Pairing the squares of a quadratic Hamiltonian

A particle in the plane has coordinates x, y and momenta p, q, with [x, p] = [y, q] = i. Find the lowest energy E₀ of H = (p − 4y)² + (q − x)² + (x + q)² + (y − x)².

E₀ is rounded down, and the product state's energy is rounded up. Percentages come from the rounded numbers as printed.

Number the squared operators in order, with [Lⱼ, Lₖ] = icⱼₖ. Then Lⱼ² + Lₖ² ≥ |cⱼₖ|, the difference being (Lⱼ ± iLₖ)†(Lⱼ ± iLₖ). The pairings give
  c₁₂ = 1 − 4 = −3 and c₃₄ = −1: H ≥ 4
  c₁₃ = −1 − 4 = −5 and c₄₂ = 1: H ≥ 6
  c₁₄ = 1 and c₂₃ = 0: H ≥ 1

Rotating L₂, L₃ and L₄ keeps H, and turns the first pairing's bound into n·(e ± b) for any unit vector n, where e and b are the two columns above. A rotation of all four makes two pairs that commute with each other, so the best n is sharp. Here e + b = (−4, −4, 1) and e − b = (−2, −6, 1), with squared lengths 33 and 41. So E₀ = √41 > 6.403.

With symmetrized products, H = 3x² − 2xy + 17y² − 8yp + p² + 2q². The best centred product state has √(3·1) + √(17·2) = √3 + √34 < 7.564, which is 18% too high, while the best plain pairing, 6, is 6.3% too low.